A sum of squares for a cluster–Ising model on a graph of six sites and ten bonds

Each site has a spin ½ with Pauli matrices X, Y, Z, and a string is a product of these. Enclose the lowest eigenvalue E₀ of
  (a) H = −2X₁Z₂Z₃ − Z₁X₂Z₃Z₄Z₅ − Z₁Z₂X₃Z₄Z₅ − Z₂Z₃X₄Z₅Z₆ − Z₂Z₃Z₄X₅Z₆ − 2Z₄Z₅X₆ + Z₁Z₂ + Z₁Z₃ + 2Z₂Z₃ + Z₂Z₄ + Z₂Z₅ + Z₃Z₄ + Z₃Z₅ + 2Z₄Z₅ + Z₄Z₆ + Z₅Z₆
  (b) H = −X₁Z₂Z₃ − 4Z₁X₂Z₃Z₄Z₅ − 4Z₁Z₂X₃Z₄Z₅ − 4Z₂Z₃X₄Z₅Z₆ − 4Z₂Z₃Z₄X₅Z₆ − Z₄Z₅X₆ − 2X₁X₂ − 2X₁X₃ − 3X₂X₃ − X₂X₄ − X₂X₅ − X₃X₄ − X₃X₅ − 3X₄X₅ − 2X₄X₆ − 2X₅X₆

Bounds are rounded outwards (lower ones down, upper ones up). Unless stated otherwise, percentages come from the rounded numbers as printed.

(a) Giving each term its own lowest eigenvalue, E₀ ≥ −20. The aim is to write the energy as a constant plus squares A†A, whose means cannot be negative. H is unchanged by the site permutations (1 6)(2 4 3 5) and (2 3). Average the ground state over the group that these generate, and write ≃ between operators that then have equal means. Then H ≃ −4X₁Z₂Z₃ − 4Z₁Z₂X₃Z₄Z₅ + 4Z₁Z₂ + 4Z₂Z₃ + 4Z₂Z₄. In A†A, two strings with real coefficients leave a cross term only if they commute, and a relative factor i reverses that. Take
  A₁ = 3 − 2X₁Z₂Z₃ + 2Z₁Z₃ + Z₂Z₃ − iY₁Z₂ + iY₁Z₃
    A₁†A₁ = 20 − 16X₁Z₂Z₃ + 8Z₁Z₃ + 4Z₂Z₃ + 8Z₁Z₂ ≃ 20 − 16X₁Z₂Z₃ + 16Z₁Z₂ + 4Z₂Z₃
  A₂ = 4 − 3Z₂Z₃X₄Z₅Z₆ + Z₂Z₄ + Z₃Z₄ + 2Z₄Z₅
    A₂² = 31 − 24Z₂Z₃X₄Z₅Z₆ + 8Z₂Z₄ + 8Z₃Z₄ + 16Z₄Z₅ + 2Z₂Z₃ + 4Z₂Z₅ + 4Z₃Z₅ ≃ 31 − 24Z₁Z₂X₃Z₄Z₅ + 24Z₂Z₄ + 18Z₂Z₃
Let W = 3A₁†A₁ + 2A₂², and compare it with the energy term by term:
operator | coefficient in W | in 12H
X₁Z₂Z₃ | 3·(−16) = −48 | −48
Z₁Z₂X₃Z₄Z₅ | 2·(−24) = −48 | −48
Z₁Z₂ | 3·16 = 48 | 48
Z₂Z₃ | 3·4 + 2·18 = 48 | 48
Z₂Z₄ | 2·24 = 48 | 48
1 | 3·20 + 2·31 = 122 | 0
So 12H ≃ W − 122. As ⟨W⟩ ≥ 0, E₀ ≥ −61/6 ≥ −10.1667.

For an upper bound, start from the state with X₁Z₂Z₃ = Z₁Z₂X₃Z₄Z₅ = Z₁X₂Z₃Z₄Z₅ = Z₄Z₅X₆ = Z₂Z₃Z₄X₅Z₆ = Z₂Z₃X₄Z₅Z₆ = 1. With c = cos θ and s = sin θ, U = exp(iθG/2) has U†PU = cP + i·sPG if P anticommutes with G. Apply U in turn for
  G = Z₂Z₃Y₅Z₆, c₁ = 21/29, s₁ = −20/29
  G = Z₁Y₃Z₄Z₅, c₂ = 21/29, s₂ = −20/29
Only products of the fixed strings have nonzero means in the starting state, so ⟨X₁Z₂Z₃⟩ = ⟨Z₄Z₅X₆⟩ = 1, ⟨Z₁X₂Z₃Z₄Z₅⟩ = ⟨Z₁Z₂X₃Z₄Z₅⟩ = c₂ = 21/29, ⟨Z₂Z₃X₄Z₅Z₆⟩ = ⟨Z₂Z₃Z₄X₅Z₆⟩ = c₁ = 21/29, ⟨Z₁Z₂⟩ = ⟨Z₁Z₃⟩ = ⟨Z₂Z₄⟩ = ⟨Z₂Z₅⟩ = ⟨Z₃Z₄⟩ = ⟨Z₃Z₅⟩ = ⟨Z₄Z₆⟩ = ⟨Z₅Z₆⟩ = 0, ⟨Z₂Z₃⟩ = s₂ = −20/29, ⟨Z₄Z₅⟩ = s₁ = −20/29. This gives ⟨H⟩ = −2 − 21/29 − 21/29 − 21/29 − 21/29 − 2 + 2·(−20/29) + 2·(−20/29) = −280/29 ≤ −9.6551.

Hence −10.1667 ≤ E₀ ≤ −9.6551, a gap of 5.3% of the trial energy's depth below the spectrum's mean (at 0). Numerically (uncertified) E₀ ≈ −9.8758, so the lower bound has 57% of the slack. Of the unrounded lower bound's slack in the ground state, in shares rounded to add up, the squares in turn hold 45%, 55%.

(b) Term by term, E₀ ≥ −36. Average as before. Then H ≃ −2X₁Z₂Z₃ − 16Z₁Z₂X₃Z₄Z₅ − 8X₁X₂ − 6X₂X₃ − 4X₂X₄. Take
  A₁ = 7 − 3Z₁X₂Z₃Z₄Z₅ − 3Z₁Z₂X₃Z₄Z₅ − 3X₂X₃ − X₄X₆ − 2X₅X₆
    A₁² = 81 − 42Z₁X₂Z₃Z₄Z₅ − 42Z₁Z₂X₃Z₄Z₅ − 42X₂X₃ − 14X₄X₆ − 28X₅X₆ + 18Y₂Y₃ + 6X₂X₃X₄X₆ + 12X₂X₃X₅X₆ + 4X₄X₅ ≃ 81 − 84Z₁Z₂X₃Z₄Z₅ − 38X₂X₃ − 42X₁X₂ + 18Y₂Y₃ + 18X₁X₂X₄X₅
  A₂ = 1 − 6X₁X₃ + 2X₄X₅ + 2iX₁Y₂Z₃ + 2X₁X₄ − 2iY₁Z₂Z₄Z₅
    A₂†A₂ = 53 − 12X₁X₃ + 4X₄X₅ + 4X₁X₄ − 24X₁X₃X₄X₅ − 24Y₂Y₃ − 24X₃X₄ − 24Z₁Z₂X₃Z₄Z₅ + 8X₁X₅ + 8Z₁X₂Z₃Z₄Z₅ ≃ 53 − 12X₁X₂ + 4X₂X₃ + 12X₁X₄ − 24X₁X₂X₄X₅ − 24Y₂Y₃ − 24X₂X₄ − 16Z₁Z₂X₃Z₄Z₅
  A₃ = 6 − 4Z₄Z₅X₆ − X₂X₄ − X₃X₄ − 3X₁X₄
    A₃² = 63 − 48Z₄Z₅X₆ − 12X₂X₄ − 12X₃X₄ − 36X₁X₄ + 2X₂X₃ + 6X₁X₂ + 6X₁X₃ ≃ 63 − 48X₁Z₂Z₃ − 24X₂X₄ − 36X₁X₄ + 2X₂X₃ + 12X₁X₂
Let W = 4A₁² + 3A₂†A₂ + A₃²:
operator | in W | in 24H
X₁Z₂Z₃ | −48 | −48
Z₁Z₂X₃Z₄Z₅ | 4·(−84) + 3·(−16) = −384 | −384
X₁X₂ | 4·(−42) + 3·(−12) + 12 = −192 | −192
X₂X₃ | 4·(−38) + 3·4 + 2 = −138 | −144
X₂X₄ | 3·(−24) − 24 = −96 | −96
Y₂Y₃ | 4·18 + 3·(−24) = 0 | 0
X₁X₂X₄X₅ | 4·18 + 3·(−24) = 0 | 0
X₁X₄ | 3·12 − 36 = 0 | 0
1 | 4·81 + 3·53 + 63 = 546 | 0
So 24H ≃ W − 546 − 6X₂X₃. As ⟨W⟩ ≥ 0 and no string's mean exceeds 1 in size, E₀ ≥ (−546 − 6)/24 = −23.

For an upper bound, start from the uniform mixture with X₁X₃ = X₂X₃ = X₂X₄ = X₄X₅ = X₅X₆ = 1. Apply U in turn for
  G = Y₂Z₃Z₅Z₆, c₁ = 12/13, s₁ = 5/13
  G = Z₂Z₃Z₄Y₆, c₂ = 12/13, s₂ = 5/13
  G = Z₁Y₃Z₄Z₅, c₃ = 12/13, s₃ = 5/13
  G = Z₁Y₂Z₄Z₅, c₄ = 24/25, s₄ = 7/25
Then ⟨X₁Z₂Z₃⟩ = ⟨Z₄Z₅X₆⟩ = 0, ⟨Z₁X₂Z₃Z₄Z₅⟩ = s₃c₄ = 24/65, ⟨Z₁Z₂X₃Z₄Z₅⟩ = c₃s₄ = 84/325, ⟨Z₂Z₃X₄Z₅Z₆⟩ = s₁ = 5/13, ⟨Z₂Z₃Z₄X₅Z₆⟩ = s₂ = 5/13, ⟨X₁X₂⟩ = c₁c₂c₃ = 1728/2197, ⟨X₁X₃⟩ = c₁c₂c₄ = 3456/4225, ⟨X₂X₃⟩ = c₃c₄ = 288/325, ⟨X₂X₄⟩ = c₁c₃ = 144/169, ⟨X₂X₅⟩ = c₂c₃ = 144/169, ⟨X₃X₄⟩ = c₁c₄ = 288/325, ⟨X₃X₅⟩ = c₂c₄ = 288/325, ⟨X₄X₅⟩ = c₁c₂ = 144/169, ⟨X₄X₆⟩ = c₁c₃c₄ = 3456/4225, ⟨X₅X₆⟩ = c₂c₃c₄ = 3456/4225. This gives ⟨H⟩ = −4·(24/65) − 4·(84/325) − 4·(5/13) − 4·(5/13) − 2·(1728/2197) − 2·(3456/4225) − 3·(288/325) − 144/169 − 144/169 − 288/325 − 288/325 − 3·(144/169) − 2·(3456/4225) − 2·(3456/4225) ≤ −20.7597.

Hence −23 ≤ E₀ ≤ −20.7597, a gap of 11% of the trial energy's depth below the spectrum's mean (at 0). Numerically E₀ ≈ −22.1830, so the upper bound has 64% of the slack. The squares hold 41%, 29%, 21%, and the leftover terms 9%.